A correlation in the Ising ferromagnet in a field on the kagome lattice with two types of bond

The infinite kagome lattice has sites A, B and C in each cell (x,y). With a bare letter meaning cell 0, the bonds of type 1 are the translates of A–B, A–C and B–C; those of type 2 are the translates of A–B(−1,0), A–C(0,−1) and B–C(1,−1). Each site has a spin + or −, and δᵢⱼ is 1 for equal spins and 0 otherwise, while uᵢ is 1 for + and 0 for −. The Boltzmann weight has a factor (3/2)^δᵢⱼ for each bond of type 1, 2^δᵢⱼ for each bond of type 2 and (5/3)^uᵢ for each site. Up to a shift of the energy's zero, that is H = −ΣJσᵢσⱼ − hΣσᵢ with βJ₁ = 0.203, βJ₂ = 0.347 and βh = 0.255. Bound ⟨δᵢⱼ⟩ on sites A and C, averaged over the lattice's symmetries, in any periodic Gibbs state.

Bounds are rounded outwards (lower ones down, upper ones up), and the gaps between them come from the printed numbers.

Averaging over lattice symmetries keeps a state Gibbs. In a Gibbs state any finite set of free sites has Boltzmann probabilities given its boundary (the Dobrushin–Lanford–Ruelle equations), but the boundary's distribution is unknown. So any quantity's average lies between its least and greatest conditional mean, and terms that average to zero by symmetry may be added to it first. The tables give these conditional means, with one boundary state for each distinct row of means, and in each ⟨X⟩ is the wanted average.

Let site 0 = A be free, with the boundary 1 = B, 2 = C, 3 = B(−1,0), 4 = C(0,−1). Take X = (δ₀₁ + δ₀₂)/2, Y = u₀, V = (u₁ + u₂ + u₃ + u₄)/4 and W = (u₁ + u₂)/2. By symmetry ⟨Y⟩ = ⟨V⟩ and ⟨Y⟩ = ⟨W⟩.
boundary | odds +:− | X | Y | V | W | X + (50/13)(Y − V) − (17/28)(Y − W) | X + (5/6)(Y − V) − (2/5)(Y − W)
++++ | 15:1 | 15/16 | 15/16 | 1 | 1 | 4281/5824 | 0.910
+++− | 15:4 | 15/19 | 15/19 | 3/4 | 1 | 1.069 | 0.907
++−− | 15:16 | 15/31 | 15/31 | 1/2 | 1 | 0.7352 | 0.677
+−++ | 20:3 | 1/2 | 20/23 | 3/4 | 1/2 | 0.7355 | 0.452
+−+− | 5:3 | 1/2 | 5/8 | 1/2 | 1/2 | 0.905 | 0.554
+−−− | 5:12 | 1/2 | 5/17 | 1/4 | 1/2 | 0.795 | 0.619
−−++ | 80:27 | 27/107 | 80/107 | 1/2 | 0 | 0.751 | 0.160
−−+− | 20:27 | 27/47 | 20/47 | 1/4 | 0 | 0.991 | 0.551
−−−− | 5:27 | 27/32 | 5/32 | 0 | 0 | 1.350 | 175/192
X + (50/13)(Y − V) − (17/28)(Y − W) is least at ++++, so ⟨X⟩ ≥ 4281/5824. X + (5/6)(Y − V) − (2/5)(Y − W) is greatest at −−−−, so ⟨X⟩ ≤ 175/192.

Let sites 0 = A and 1 = B be free, with the boundary 2 = C, 3 = B(−1,0), 4 = C(0,−1), 5 = A(1,0), 6 = C(1,−1). Take X = δ₀₁, Y = (u₀ + u₁)/2, V = (u₂ + u₃ + u₄ + u₅ + u₆)/5 and W = (δ₀₂ + δ₁₂)/2. By symmetry ⟨Y⟩ = ⟨V⟩ and ⟨X⟩ = ⟨W⟩.
boundary | odds ++:+−:−+:−− | X | Y | V | W | X + (27/11)(Y − V) − (14/51)(X − W) | X + (4/7)(Y − V) + (1/18)(X − W)
+++++ | 300:20:20:3 | 303/343 | 320/343 | 1 | 320/343 | 0.732 | 0.842
++++− | 75:20:5:3 | 78/103 | 175/206 | 4/5 | 175/206 | 0.904 | 0.780
+++−− | 75:80:5:12 | 87/172 | 235/344 | 3/5 | 235/344 | 0.759 | 0.543
++−+− | 75:20:20:12 | 87/127 | 95/127 | 3/5 | 95/127 | 1.066 | 0.766
++−−− | 75:80:20:48 | 123/223 | 125/223 | 2/5 | 125/223 | 0.948 | 0.643
+−−−− | 75:80:80:192 | 267/427 | 155/427 | 1/5 | 155/427 | 0.953 | 0.733
−++++ | 1600:240:240:81 | 0.77788 | 0.85146 | 4/5 | 0.14854 | 0.7314 | 0.842
−+++− | 400:240:60:81 | 481/781 | 50/71 | 3/5 | 21/71 | 0.784 | 0.693
−++−− | 100:240:15:81 | 181/436 | 455/872 | 2/5 | 417/872 | 0.73139 | 0.481
−+−+− | 100:60:60:81 | 181/301 | 160/301 | 2/5 | 141/301 | 0.888 | 0.684
−+−−− | 25:60:15:81 | 106/181 | 125/362 | 1/5 | 237/362 | 0.961 | 0.665
−−−−− | 25:60:60:324 | 349/469 | 85/469 | 0 | 384/469 | 1.209 | 0.8436
X + (27/11)(Y − V) − (14/51)(X − W) is least at −++−−, so ⟨X⟩ ≥ 0.7313. X + (4/7)(Y − V) + (1/18)(X − W) is greatest at −−−−−, so ⟨X⟩ ≤ 0.8436.

Let sites 0 = A, 1 = B and 2 = C be free, with the boundary 3 = B(−1,0), 4 = C(0,−1), 5 = A(1,0), 6 = C(1,−1), 7 = A(0,1), 8 = B(−1,1). Take X = (δ₀₁ + δ₀₂ + δ₁₂)/3, Y = (u₀ + u₁ + u₂)/3 and V = (u₃ + u₄ + u₅ + u₆ + u₇ + u₈)/6. By symmetry ⟨Y⟩ = ⟨V⟩.
boundary | X | Y | V | X + (13/7)(Y − V) | X + (7/13)(Y − V)
++++++ | 0.8757 | 0.9270 | 1 | 0.740 | 0.836
+++++− | 0.7827 | 0.8624 | 5/6 | 0.837 | 0.798
++++−− | 23/38 | 0.73916 | 2/3 | 0.7399 | 0.644
+++−+− | 667/947 | 740/947 | 2/3 | 0.917 | 0.766
+++−−− | 46/81 | 415/648 | 1/2 | 0.829 | 0.644
++−−−− | 0.5123 | 0.4935 | 1/3 | 0.810 | 0.599
+−+−+− | 77/117 | 635/936 | 1/2 | 0.989 | 0.754
+−+−−− | 0.587 | 0.519 | 1/3 | 0.932 | 0.687
+−−−−− | 0.6111 | 0.3628 | 1/6 | 0.975 | 0.717
−−−−−− | 407/567 | 0.2215 | 0 | 1.129 | 0.8371
X + (13/7)(Y − V) is least at ++++−−, so ⟨X⟩ ≥ 0.7399. X + (7/13)(Y − V) is greatest at −−−−−−, so ⟨X⟩ ≤ 0.8371.

Using every such identity gives a linear program for the boundary states' probabilities. Each row below adds one set of free sites, which replaces any that it contains. Gaps are relative to |⟨δᵢⱼ⟩ − 1/2|, the distance from random states, which is 0.290 at the last row's midpoint.
region added | unknowns | ⟨δᵢⱼ⟩ ≥ | ⟨δᵢⱼ⟩ ≤ | gap | time
each single site | 10 | 0.767 | 0.862 | 33% | <0.01 s
A, B | 20 | 0.783 | 0.824 | 14% | <0.01 s
B(−1,0), A | 40 | 0.786 | 0.807 | 7.2% | 0.02 s
A, B, C | 36 | 0.786 | 0.807 | 7.2% | 0.01 s
A, B, A(1,0) | 80 | 0.7882 | 0.7959 | 2.7% | 0.03 s
A, B, C, A(0,1) | 128 | 0.7891 | 0.7938 | 1.6% | 0.04 s
B(0,−1), C(0,−1), A(1,−1), A, B | 256 | 0.7892 | 0.7938 | 1.6% | 0.2 s
B(0,−1), C(0,−1), A(1,−1), C(1,−1), A, B | 148 | 0.7892 | 0.7938 | 1.6% | 0.07 s
A, B, C, A(1,0), C(1,0), A(0,1), B(0,1) | 72 | 0.7893 | 0.7915 | 0.76% | 0.07 s
A, B, C, A(1,0), B(1,0), C(1,0), A(0,1), B(0,1) | 144 | 0.7894 | 0.7908 | 0.48% | 0.3 s

In row 9, the range is [0.5312, 0.8548] from one region and its own symmetries alone, [0.7791, 0.8120] with identities between single sites and [0.7893, 0.7915] with those between pairs. With the weight (3/2)^(δᵢⱼ) changed to w^(δᵢⱼ), row 9 gives [0.6559, 0.6601] at w = 8/7, [0.7006, 0.7053] at w = 5/4, [0.8892, 0.8907] at w = 2 and [0.9557, 0.9567] at w = 3.